Sturm sequences for a spin-1 condensate of 14 atoms

Three boson modes hold 14 atoms with n₊ = n₋, and H = Un₀n₊ + δn₊ + g(a₊†a₋†a₀² + h.c.). Enclose the two lowest levels E₀ and E₁ for
  (a) U = 1, δ = −6, g = 2
  (b) U = 2, δ = −3, g = 2
  (c) U = −2, δ = −1, g = 3
  (d) U = 2, δ = 8, g = 1

Bounds are rounded outwards (lower ones down, upper ones up), and square roots are rounded up. Percentages come from the rounded numbers as printed, and are rounded up.

(a) In the states with n₊ = k, for k = 0 to 7, H is tridiagonal, and the squared element from k to k + 1 is cₖ = g²(k + 1)²(14 − 2k)(13 − 2k). The diagonal is d = (0, 6, 8, 6, 0, −10, −24, −42), and c = (728, 2112, 3240, 3584, 3000, 1728, 392). With √c ≤ (27, 46, 57, 59.9, 54.8, 41.6, 19.8), Gershgorin gives E₀ ≥ −114.7. Gaussian elimination writes H − E as a sum of squares, weighted by the pivots q₀ = d₀ − E and qₖ₊₁ = dₖ₊₁ − E − cₖ/qₖ. By Sylvester's law of inertia, as many are negative as there are levels below E. They are exact fractions, shown rounded:
E | pivots (rounded) | levels below E
−100 | 100.00, 98.72, 86.61, 68.59, 47.75, 27.17, 12.40, 26.38 | 0
−99 | 99.00, 97.65, 85.37, 67.05, 45.55, 23.13, 0.30, −1254.98 | 1
−69 | 69.00, 64.45, 44.23, 1.75, −1982.96, 60.51, 16.44, 3.16 | 1
−68 | 68.00, 63.29, 42.63, −2.00, 1860.63, 56.39, 13.35, −3.35 | 2
So −100 < E₀ < −99 and −69 < E₁ < −68. E₁ − E₀ is 31 to within 3.3%.

(b) The diagonal is d = (0, 21, 34, 39, 36, 25, 6, −21), and c = (728, 2112, 3240, 3584, 3000, 1728, 392). With √c ≤ (27, 46, 57, 59.9, 54.8, 41.6, 19.8), Gershgorin gives E₀ ≥ −78.7.
E | pivots (rounded) | levels below E
−67.3 | 67.30, 77.48, 74.04, 62.54, 45.99, 27.07, 9.47, 4.93 | 0
−67.2 | 67.20, 77.37, 73.90, 62.36, 45.73, 26.59, 8.21, −1.52 | 1
−42.9 | 42.90, 46.93, 31.90, −19.68, 261.04, 56.41, 18.27, 0.44 | 1
−42.8 | 42.80, 46.79, 31.66, −20.53, 253.39, 55.96, 17.92, −0.07 | 2
So −67.3 < E₀ < −67.2 and −42.9 < E₁ < −42.8. E₁ − E₀ is 24.4 to within 0.5%.

(c) The diagonal is d = (0, −25, −42, −51, −52, −45, −30, −7), and c = (1638, 4752, 7290, 8064, 6750, 3888, 882). With √c ≤ (40.5, 69, 85.4, 89.8, 82.2, 62.4, 29.7), Gershgorin gives E₀ ≥ −226.2.
E | pivots (rounded) | levels below E
−197 | 197.00, 163.69, 125.97, 88.13, 53.50, 25.83, 16.45, 136.38 | 0
−196 | 196.00, 162.64, 124.78, 86.58, 50.86, 18.28, −46.69, 207.89 | 1
−131 | 131.00, 93.50, 38.17, −110.97, 151.67, 41.50, 7.30, 3.24 | 1
−130 | 130.00, 92.40, 36.57, −120.34, 145.01, 38.45, −1.11, 915.88 | 2
So −197 < E₀ < −196 and −131 < E₁ < −130. E₁ − E₀ is 66 to within 1.6%.

(d) The diagonal is d = (0, 32, 56, 72, 80, 80, 72, 56), and c = (182, 528, 810, 896, 750, 432, 98). With √c ≤ (13.5, 23, 28.5, 30, 27.4, 20.8, 9.9), Gershgorin gives E₀ ≥ −13.5.
E | pivots (rounded) | levels below E
−6.5 | 6.50, 10.50, 12.21, 12.18, 12.96, 28.64, 63.42, 60.95 | 0
−6.4 | 6.40, 9.96, 9.40, −7.76, 201.88, 82.68, 73.18, 61.06 | 1
15.8 | −15.80, 27.72, 21.15, 17.91, 14.16, 11.23, 17.73, 34.67 | 1
15.9 | −15.90, 27.55, 20.93, 17.40, 12.62, 4.66, −36.60, 42.78 | 2
So −6.5 < E₀ < −6.4 and 15.8 < E₁ < 15.9. E₁ − E₀ is 22.3 to within 0.5%.